Density-matrix bounds for InH₂ as H1–In–H2 bends, (5e, 6o)

The model geometry is C2v, with these bond lengths in Å: each In–H 1.77. Angle: H1–In–H2 120°. From there the angle H1–In–H2 is set to θ = 90°, 105°, 120°, 135°, 150°, 165° and 180°. At each point H is the Coulomb Hamiltonian of 5 electrons in the 6 natural orbitals of a ²A₁ CASSCF/def2-SVP (core potential on In) solution, with 9 inner orbitals (4 a₁, 1 a₂, 2 b₁, 2 b₂) kept full. This finite model is defined by its integrals in double precision, and its lower bounds say nothing about the continuum.

Orbitals at 120° (C2v labels; main atomic weights):
1 (a₁): σ(In–H); In 5s 52%, H 1s 44%
2 (b₂): σ(In–H); H 1s 61%, In 5p 38%
3 (a₁): on In; In 5p 60%, In 5s 27%
4 (a₁): σ*(In–H); H 1s 43%, In 5p 33%
5 (b₂): σ*(In–H); In 5p 56%, H 1s 38%
6 (b₁): In 5pπ

E(θ) is H's lowest doublet eigenvalue, in millihartree (mEh) from −190.315 hartree. The correlation energy will mean its depth below Φ, the high-spin determinant of these orbitals with most weight in that state. How do the lower bounds hold up along this path, and what do they prove about its shape?

Energy bounds are rounded outwards (lower ones down, upper ones up). The gaps and percentages that follow come from the printed numbers.

⟨H⟩ is linear in the one- and two-electron density matrices (the moments), so its minimum under conditions that every state obeys is a lower bound, here certified in interval arithmetic. The minimizing moments are called the optimum. With annihilators a, occupations n = a†a and their total N, ⟨B†B⟩ ≥ 0 for any linear combination B of monomials aa (D), a†a† (Q) or a†a (G). For aaa (T1) or a†aa (T2), the three-electron terms cancel in ⟨B†B + BB†⟩ ≥ 0. With S_z = S = 1/2, the sum rules are ⟨X(N↑ − 3)⟩ = ⟨X(N↓ − 2)⟩ = ⟨XS₊⟩ = 0 for X = 1 or a†a.

Full CI gives the trial state Ψ (²A₁), which is numerically exact, so the gaps below are the lower bounds' own slack.
θ | natural occupations | weight of Φ | correlation energy | E ≤
90° | 1.97 1.96 1.00 0.03 0.03 0.01 | 0.96 | 39.4 | −25.060
105° | 1.97 1.96 1.00 0.03 0.03 0.01 | 0.96 | 37.9 | −34.550
120° | 1.97 1.96 1.00 0.03 0.02 0.01 | 0.96 | 37.4 | −37.463
135° | 1.97 1.96 1.00 0.04 0.02 0.01 | 0.96 | 37.8 | −34.731
150° | 1.97 1.95 1.00 0.05 0.02 0.01 | 0.96 | 39.0 | −26.978
165° | 1.97 1.95 1.00 0.06 0.02 0.01 | 0.95 | 40.9 | −15.214
180° | 1.96 1.94 1.00 0.08 0.02 0.01 | 0.94 | 44.0 | −5.504

Lower bounds, with each gap as a share of the correlation energy:
θ | DQ | DQG | DQG+T1 | DQG+T1+T2
90° | −47.7 (57%) | −27.66 (6.6%) | −25.711 (1.7%) | −25.072 (0.030%)
105° | −57.1 (59%) | −37.20 (7.0%) | −35.178 (1.7%) | −34.561 (0.029%)
120° | −60.8 (62%) | −40.19 (7.3%) | −38.135 (1.8%) | −37.474 (0.029%)
135° | −59.2 (65%) | −37.58 (7.5%) | −35.444 (1.9%) | −34.744 (0.034%)
150° | −52.7 (66%) | −29.97 (7.7%) | −27.725 (1.9%) | −26.992 (0.036%)
165° | −42.1 (66%) | −18.34 (7.6%) | −15.986 (1.9%) | −15.231 (0.042%)
180° | −32.8 (62%) | −8.86 (7.6%) | −6.059 (1.3%) | −5.519 (0.034%)
mean seconds | 0.05 | 0.08 | 0.2 | 0.8

Next is the DQG optimum, uncertified. An eigenvalue is the least value of a condition's mean square over B with coefficients of norm 1 (– if above −10⁻⁵).
θ | DQG gap | largest difference from Ψ's occupations | T1 eigenvalue | T2 eigenvalue | gap closed by T1
90° | 2.60 | 0.0079 | −0.0065 | −0.011 | 75%
105° | 2.65 | 0.0073 | −0.0063 | −0.012 | 76%
120° | 2.727 | 0.0076 | −0.0059 | −0.013 | 75%
135° | 2.849 | 0.0084 | −0.0057 | −0.012 | 75%
150° | 2.992 | 0.0095 | −0.0060 | −0.012 | 75%
165° | 3.126 | 0.010 | −0.0063 | −0.012 | 75%
180° | 3.356 | 0.010 | −0.0091 | −0.014 | 83%

At 120°, Ψ has the leading weights |221000⟩ 0.961, |111110⟩ 0.0078, |201200⟩ 0.0058 (digits are occupations of that point's natural orbitals, in order). The DQG optimum violates T1, for example on orbitals 1, 2 [σ(In–H)], 4, 5 [σ*(In–H)] and 6 [In 5pπ]. Take B₁ = a₆↑a₅↑a₂↓ and B₂ = a₆↑a₄↑a₁↓ (braces are anticommutators).
rounded mean of | Ψ | DQG
{B₁†, B₁} = n₂↓n₅↑n₆↑ + (1−n₂↓)(1−n₅↑)(1−n₆↑) = 1 − n₂↓ − n₅↑ − n₆↑ + n₂↓n₅↑ + n₂↓n₆↑ + n₅↑n₆↑ | 0.0130 | 0.0127
{B₂†, B₂} = n₁↓n₄↑n₆↑ + (1−n₁↓)(1−n₄↑)(1−n₆↑) | 0.0052 | 0.0000
{B₁†, B₂} = [n₆↑ + (1−n₆↑)]a†₂↓a†₅↑a₄↑a₁↓ = a†₂↓a†₅↑a₄↑a₁↓ | −0.0077 | −0.0054
In the last column B₂ has a mean square of about zero, which by Cauchy–Schwarz leaves no room for such a cross term. For B = B₁ + 2B₂, ⟨B†B + BB†⟩ = 0.0127 + 4×0.0000 − 4×0.0054 = −0.0089, against 0.0030 in Ψ. Alone, this 2×2 block gives E ≥ −40.17, closing 0.7% of the gap.

That optimum also violates T2, for example on orbitals 2 [σ(In–H)] and 6 [In 5pπ]. For B = a†₆↑a₆↓a₂↓, {B†, B} = n₂↓(1−n₆↑)n₆↓ + (1−n₂↓)n₆↑(1−n₆↓) = n₆↑ − n₂↓n₆↑ + n₂↓n₆↓ − n₆↑n₆↓ has the rounded mean 0.000 in Ψ, but −0.002 in that optimum. Alone, this inequality gives E ≥ −40.17, closing 0.7% of the gap.

At 180°, where the DQG gap is largest in mEh, Ψ has the leading weights |221000⟩ 0.945, |201200⟩ 0.022, |111110⟩ 0.013. The DQG optimum violates T1, for example on orbitals 1 [σ(In–H)], 3 [In 5pπ], 4 [σ*(In–H)] and 6 [In 5pπ]. Take B₁ = a₆↑a₄↑a₃↓ and B₂ = a₆↑a₃↑a₁↓.
rounded mean of | Ψ | DQG
{B₁†, B₁} = n₃↓n₄↑n₆↑ + (1−n₃↓)(1−n₄↑)(1−n₆↑) = 1 − n₃↓ − n₄↑ − n₆↑ + n₃↓n₄↑ + n₃↓n₆↑ + n₄↑n₆↑ | 0.956 | 0.958
{B₂†, B₂} = n₁↓n₃↑n₆↑ + (1−n₁↓)(1−n₃↑)(1−n₆↑) | 0.006 | 0.001
{B₁†, B₂} = [n₆↑ + (1−n₆↑)]a†₃↓a†₄↑a₃↑a₁↓ = a†₃↓a†₄↑a₃↑a₁↓ | 0.075 | 0.088
In the last column the cross term's size exceeds the Cauchy–Schwarz limit √(0.958×0.001) = 0.031. For B = B₁ − 7B₂, ⟨B†B + BB†⟩ = 0.958 + 49×0.001 − 14×0.088 = −0.225, against 0.200 in Ψ. Alone, this 2×2 block gives E ≥ −8.48, closing 11% of the gap.

That optimum also violates T2, for example on orbitals 1 [σ(In–H)], 3 [In 5pπ], 4 [σ*(In–H)] and 6 [In 5pπ]. Take B₁ = a†₁↓a₆↓a₃↓ and B₂ = a†₄↑a₆↓a₃↑.
rounded mean of | Ψ | DQG
{B₁†, B₁} = (1−n₁↓)n₃↓n₆↓ + n₁↓(1−n₃↓)(1−n₆↓) = n₁↓ − n₁↓n₃↓ − n₁↓n₆↓ + n₃↓n₆↓ | 0.976 | 0.980
{B₂†, B₂} = n₃↑(1−n₄↑)n₆↓ + (1−n₃↑)n₄↑(1−n₆↓) | 0.009 | 0.002
{B₁†, B₂} = [n₆↓ + (1−n₆↓)]a†₃↓a†₄↑a₃↑a₁↓ = a†₃↓a†₄↑a₃↑a₁↓ | 0.075 | 0.088
In the last column the cross term's size exceeds the Cauchy–Schwarz limit √(0.980×0.002) = 0.044. For B = B₁ − 8B₂, ⟨B†B + BB†⟩ = 0.980 + 64×0.002 − 16×0.088 = −0.300, against 0.352 in Ψ. Alone, this 2×2 block gives E ≥ −8.77, closing 2.7% of the gap.

One point's lower bound and another's upper bound enclose E(180°) − E(120°), which the trial energies put at 31.959.
conditions | at least | at most | width over that
DQG | −8.86 − (−37.463) = 28.603 | −5.504 − (−40.19) = 34.686 | 19%
DQG+T1 | −6.059 − (−37.463) = 31.404 | −5.504 − (−38.135) = 32.631 | 3.8%
DQG+T1+T2 | −5.519 − (−37.463) = 31.944 | −5.504 − (−37.474) = 31.97 | 0.081%
DQG+T1 proves that 120° is the lowest of these points in this orbital space, whereas DQG cannot rule out 135°.